An infinite doubly bridged ribbon of BaCl₂, with a cell of 8.1 bohr and model ions

The chain runs along x with period a = 8.1 bohr, and each cell holds Ba at (0, 0, 0) and Cl at ±(1/2, 3.9, 0), given as (x/a, y, z) with y and z in bohr. The atoms are clamped model ions, with Z = 2, r_c = 2.25 for Ba, and Z = 7, r_c = 0.74 for Cl. They repel as point charges, and attract an electron by −Z[erf(2r/r_c + 2) + erf(2r/r_c − 2)]/2r. Electrons, N = 16 per cell, move in all of three-dimensional space with kinetic energy p²/2 and repulsion 1/r (atomic units). Bound the ground-state energy per cell, e, in the limit of long periodic supercells.

Bounds are rounded outwards (lower ones down, upper ones up). Gaps and percentages come from the printed numbers.

From below. Replace the repulsion by erf(r/s)/r with s = 2.2, which is smaller and has a positive Fourier transform. Its energy then lies above its tangent at any reference charge (Onsager). Neutralize each ion by Gaussian clouds ∝ exp(−r²/w²), with the charges Ba 2 (w = 3.9); Cl 7 (w = 1.2). The electrons become independent, and a cloud of charge q adds q erf(r/√(w² + s²))/r to its ion's potential, which makes it short-ranged:

r | 0.7 | 1 | 3 | 4 | 6
Ba | 0.43 | 0.38 | −0.11 | −0.096 | −0.019
Cl | −1.3 | −2.9 | −0.21 | −0.042 | −0.00083

The constants per cell are −N/(s√π) = −4.103 for the electrons' self-energy, −20.280 for the clouds', and 0.888 from the leftover repulsions Σqq′ erfc(d/√(w² + w′² + s²))/d between sites at distance d. They come from these pairs, at unrounded d:

pair | d | number per cell | energy
Ba–Cl | 5.622 | 4 | 0.860
Ba–Ba | 8.100 | 1 | 0.027
others | – | – | 0.001

Neumann walls can only lower the levels, so cut space at a centred tube of cross-section 17 × 10. Outside it the potential exceeds −0.063, so nothing there lies below the Fermi level, −0.610. Each screened ion's potential is negative from the walls on, so adding its mirror images lowers the potential inside and makes it periodic. Those bands are certified with 4602 cosine and plane waves, where a Schur complement for the others costs 0.059, and on 16 k-points, where concavity in k costs 0.0047. With both allowances they sum to at least −12.556, and the occupied ones, with all but the farthest waves' part of that complement, are:

band | parity | near k = 0 | sampled range | electrons | energy
1 | even in y, even in z | −1.283 | about −1.283 | 2 | −2.566
2 | odd in y, even in z | −1.283 | about −1.283 | 2 | −2.565
3 | even in y, even in z | −0.624 | −0.626 to −0.624 | 2 | −1.248
4 | odd in y, even in z | −0.620 | −0.625 to −0.620 | 2 | −1.245
5 | even in y, even in z | −0.620 | −0.623 to −0.620 | 2 | −1.244
6 | odd in y, even in z | −0.619 | −0.619 to −0.618 | 2 | −1.237
7 | even in y, odd in z | −0.611 | −0.611 to −0.610 | 2 | −1.221
8 | odd in y, odd in z | −0.610 | about −0.610 | 2 | −1.220
The energies total −12.546. Concavity, the farthest waves and rounding take off another 0.010.

From above. Take Bloch orbitals that vanish on the walls (4033 waves, periodic parts frozen around each of 6 k-points). Confining the electric field to the tube can only raise its energy (Thomson), which bounds the electrostatics by an Ewald sum over mirror images, whose cores only repel. The freezing damps exchange at separation r by no more than a factor 1 − (r/26)², and what lies beyond is negative and dropped.

trial state | kinetic | ions and Hartree ≤ | exchange ≤ | e ≤ | time
unpolarized | 9.900 | −32.989 | −5.434 | −28.52 | 9 s

The lower bound depends on the clouds as follows, each with its own s. The sums list the three constants in the order above, and gaps are relative to the trial state's exchange energy.

clouds | s | constants + bands | e ≥ | gap to −28.52, over 5.434 | time
points (w = 0) | 2.2 | −4.103 − 26.158 + 0.003 − 7.257 | −37.52 | 166% | 6 s
Ba 2 (w = 3.9); Cl 7 (w = 1.2) | 2.2 | −4.103 − 20.280 + 0.888 − 12.556 | −36.06 | 139% | 6 s

At fixed clouds, s trades two losses, measured here in the best trial state: the dropped repulsion erfc(r/s)/r, mirror images included, and the energy of the density's fluctuations about its mean.

s | dropped repulsion | fluctuations | constants + bands | e ≥
0.99 | 1.26 | 4.60 | −9.118 − 28.545 + 0.601 − 1.294 | −38.36
1.5 | 2.76 | 2.17 | −6.018 − 24.806 + 0.694 − 4.042 | −34.18
2.2 | 5.22 | 0.997 | −4.103 − 20.280 + 0.888 − 12.556 | −36.06
2.8 | 7.30 | 0.586 | −3.224 − 17.252 + 1.120 − 19.216 | −38.58
3.3 | 8.93 | 0.402 | −2.735 − 15.251 + 1.375 − 23.927 | −40.54

The walls can also be moved in. The spreads are the electrons' uncertified rms y and z.

tube | potential outside ≥ | e ≥ (Neumann) | spread | e ≤ (Dirichlet) | spread
13 × 6 | – | no certificate | – | −27.53 | 3.84, 1.05
15 × 8 | −0.20 | −36.13 | 3.99, 1.01 | −28.37 | 3.93, 1.17
17 × 10 | −0.063 | −36.06 | 3.98, 0.997 | −28.52 | 3.96, 1.24

So −34.18 ≤ e ≤ −28.52, a gap of 0.354 per electron. Per cell it is 104% of the trial exchange energy and 20% of the upper bound's size. The scan improves on the first choice, s = 2.2. At s = 1.5 the two losses make up 48.8% and 38.3% of the gap, and the band sum's allowances, 0.036 there, 0.6%, which leaves 12.3% for the rest.